⁴³Sc in the f7/2–p3/2 shell model with a Gaussian force, spin 5/2

⁴³Sc is modelled as one proton and two neutrons outside an inert ⁴⁰Ca core, in the finite basis of the orbits 0f7/2 and 1p3/2 at ε = 0 and 2.1 MeV. They interact only through the force v exp(−r₁₂²/b²), for oscillator orbitals of length b, with v = −30, −30, 0 and 0 MeV in triplet-even, singlet-even, triplet-odd and singlet-odd states. Bound E, the lowest of the 14 levels with spin I = 5/2.

Bounds are rounded outwards (lower ones down, upper ones up). Gaps come from the printed numbers.

Diagonal elements of the interaction V, in MeV:
f7/2–f7/2, J = 0…7: −1.98, −1.18, −0.84, −0.87, −0.41, −0.83, −0.28, −1.94
f7/2–p3/2, J = 2…5: −0.84, −0.98, −0.47, −1.92 (T = 0) and −1.22, −0.23, −0.46, 0 (T = 1)
p3/2–p3/2, J = 0…3: −1.84, −1.15, −0.58, −1.75
Between J = 0 pairs in f7/2, p3/2, V ≈ [−1.98, −0.66; −0.66, −1.84].

Average over all determinants of protons (f7/2)¹, neutrons (f7/2)². Pair counts times means of the unrounded V, isospin 0 then 1, are (9/8)·(−1.330) + 1.875·(−0.481) for f7/2–f7/2. With Σε = 0, this centroid, taken without regard to spin, is −2.40.

H is the sum over 3 pairs of V + (ε₁ + ε₂)/2, whose lowest eigenvalues, with their (J, T), are at least −2.157 (0, 1), −1.941 (7, 0), −1.463 (5, 0) and −1.245 (1, 0). So E ≥ 3·(−2.157) ≥ −6.48.

Minimizing ⟨H⟩ over two-body density matrices that obey necessary conditions gives a lower bound. Coupled to good angular momentum, the matrix has 30 entries, with ⟨I²⟩ = 35/4 (which fixes the spin only on average) and ⟨T²⟩ ≥ 3/4. D, Q and G require ⟨O†O⟩ ≥ 0 for O = aa, a†a† and a†a, and T1 and T2 require ⟨O†O + OO†⟩ ≥ 0 for a†a†a† and a†a†a, in blocks labelled by the rank and isospin of O. Where a row's optimum clearly violates a block not yet imposed, one is named.
conditions | blocks, largest size | E ≥ | gap | violated eigenvalue | time
D | 12, 3 | −6.27 | 146% | G(7, 0): −0.057 | 20 ms
DQ | 24, 3 | −6.27 | 146% | G(7, 0): −0.057 | 40 ms
DG | 28, 4 | −5.76 | 126% | T2(9/2, 1/2): −0.024 | 40 ms
DQG | 40, 4 | −5.76 | 126% | T2(9/2, 1/2): −0.024 | 60 ms
+T1 | 58, 12 | −5.76 | 126% | T2(9/2, 1/2): −0.024 | 0.1 s
+T2 | 79, 34 | −5.62 | 121% | – | 0.3 s
From above, diagonalization (71 states, 40 ms) gives −2.52. So −5.62 ≤ E ≤ −2.52 MeV, with the lower bound from the +T2 row, whose own certificate isn't printed. Gaps to that upper bound are shares of 2.57 MeV, the depth of V's lowest eigenvalue.

In the trial state, the DQG certificate's squares make up its gap of 3.24 MeV (D 56%, G 44%). Of its 16 G blocks, these matter most. Listed, from unrounded values, are the lowest eigenvalue at the DQ optimum, the MeV lost if the block is dropped, its squares' value in the trial state, and the main transitions in its leading square.
block | eigenvalue | loss | value | transitions
(5, 0) | −0.06 | 0.041 | 0.68 | 89% f7/2→f7/2, 10% p3/2→f7/2
(3, 0) | −0.03 | 0.015 | 0.33 | 53% p3/2→p3/2, 40% f7/2→f7/2, 6% p3/2→f7/2
(7, 0) | −0.06 | 0.010 | 0.24 | 100% f7/2→f7/2

The orbits' occupations (uncertified), and the number of pairs in the fullest J = 0 isotriplet:
optimum | f7/2 | p3/2 | pairs
DQ | 2.85 | 0.15 | 2.03
DQG | 2.85 | 0.15 | 1.59
+T1 | 2.85 | 0.15 | 1.59
+T2 | 2.86 | 0.14 | 1.47
diagonalization | 2.74 | 0.26 | 0

The lowest level of each of these spins, with the same H, has these two lower bounds and upper bound:
I | DQG | +T2 | E ≤
1/2 | −5.61 | −5.53 | −2.35
3/2 | −5.67 | −5.57 | −3.63
5/2 | −5.76 | −5.62 | −2.52
7/2 | −5.85 | −5.66 | −4.90
9/2 | −5.97 | −5.56 | −3.64
11/2 | −5.86 | −5.32 | −3.68
13/2 | −5.48 | −5.03 | −2.98
These figures can't order I = 1/2, 3/2, 5/2, 9/2, 11/2 or 13/2 against I = 7/2. A mixture of the I = 3/2 and 7/2 trial states has the same ⟨I²⟩ as I = 5/2 and an energy of at most −4.15, so no further positivity condition could lift that spin's bound above that energy.